A two-dimensional donor in a magnetic field and a parabolic dot, with a flux line: moment bounds

In effective atomic units H = ½(p + A)² + 2r² − 1/r in the continuum plane, with A_φ = 1.5r + (1/3)/r and no spin. Enclose E, the lowest level that goes as e^(imφ) with m = −3 and vanishes at the origin.

Bounds are rounded outwards (lower ones down, upper ones up). Gaps and percentages come from the printed numbers.

The radial potential is (32/9)/r² − 1/r − 4 + 3.125r². Without the charge, the lowest radial function is g = r^(8/3) exp(−1.25r²), at 31/6. Write E = 31/6 − b. Then b > 0, and dropping the r² term gives b ≤ 19963/2166.

The true radial function ψ is positive, so μⱼ = ∫rʲgψ dr are moments of a positive measure. Testing the equation against rʲg gives (b + 2.5j)μⱼ₊₁ = μⱼ + ½j(j + 16/3)μⱼ₋₁. From μ₀ = 1,
  μ₁ = 1/b
  μ₂ = (μ₁ + (19/6)μ₀)/(b + 2.5) = (6 + 19b)/[3b(5 + 2b)]
  μ₃ = (μ₂ + (22/3)μ₁)/(b + 5) = (116 + 63b)/[3b(5 + 2b)(5 + b)]
  μ₄ = (μ₃ + (25/2)μ₂)/(b + 7.5) = (982 + 2651b + 475b²)/[3b(5 + 2b)(5 + b)(15 + 2b)]
  μ₅ = (μ₄ + (56/3)μ₃)/(b + 10) = (100386 + 73865b + 8481b²)/[9b(5 + 2b)(5 + b)(15 + 2b)(10 + b)]
  μ₆ = (μ₅ + (155/6)μ₄)/(b + 12.5) = (1722872 + 4408990b + 1164117b² + 73625b³)/[9b(5 + 2b)(5 + b)(15 + 2b)(10 + b)(25 + 2b)]

So every Hankel determinant of the moments is positive. Each is cleared of positive factors here, and solved within the interval left so far.
  μ₀μ₂ − μ₁²: −15 + 19b² > 0, so b ≥ 0.88852.
  μ₁μ₃ − μ₂²: 1560 + 465b − 1655b² − 361b³ > 0, so b ≤ 1.0023.
  3×3, from μ₀ to μ₄: 380250 − 527625b − 1566750b² + 226950b³ + 1250560b⁴ + 436378b⁵ + 40432b⁶ > 0, so b ≥ 0.93586.
  3×3, from μ₁ to μ₅: 2115009000 + 2840492250b − 726716175b² − 2706996750b³ − 1847263180b⁴ − 542942302b⁵ − 71036590b⁶ − 3361632b⁷ > 0, so b ≤ 0.94019.

To illustrate, take b a little off the final result. At b = 0.93, μ₁ to μ₄ are 1.07527, 1.23672, 1.53828 and 2.01628, and the matrix from μ₀ has pivots 1.00, 0.0805 and −0.053. At b = 0.95, μ₁ to μ₅ are 1.05263, 1.22298, 1.50290, 1.98701 and 2.74349, and the matrix from μ₁ has pivots 1.05, 0.0820 and −0.11. So both are excluded.

Exact root isolation continues this, with abs(b) taken at the last upper bound:
last moment | degree in b | b ≥ | b ≤ | gap/abs(b) | seconds
μ₂ | 2 | 0.8 | 9.3 | 9.1 | <0.001
μ₃ | 3 | 0.88 | 1.01 | 0.14 | 0.001
μ₄ | 6 | 0.935 | 1.003 | 0.072 | 0.002
μ₅ | 7 | 0.9358 | 0.9402 | 0.0047 | 0.003
μ₆ | 12 | 0.9380 | 0.9402 | 0.0023 | 0.005
μ₇ | 14 | 0.93802 | 0.93824 | 2.3e-4 | 0.01
μ₈ | 20 | 0.938139 | 0.938235 | 1.0e-4 | 0.01
μ₉ | 22 | 0.938139 | 0.938151 | 1.3e-5 | 0.02
μ₁₀ | 30 | 0.9381459 | 0.9381508 | 5.2e-6 | 0.04
μ₁₁ | 33 | 0.93814599 | 0.93814663 | 6.8e-7 | 0.04
So 4.22852003 ≤ E ≤ 4.22852068. First-order theory gives b ≈ √2.5·Γ(19/6)/Γ(11/3) ≈ 0.9242, which understates the binding by 1.5%.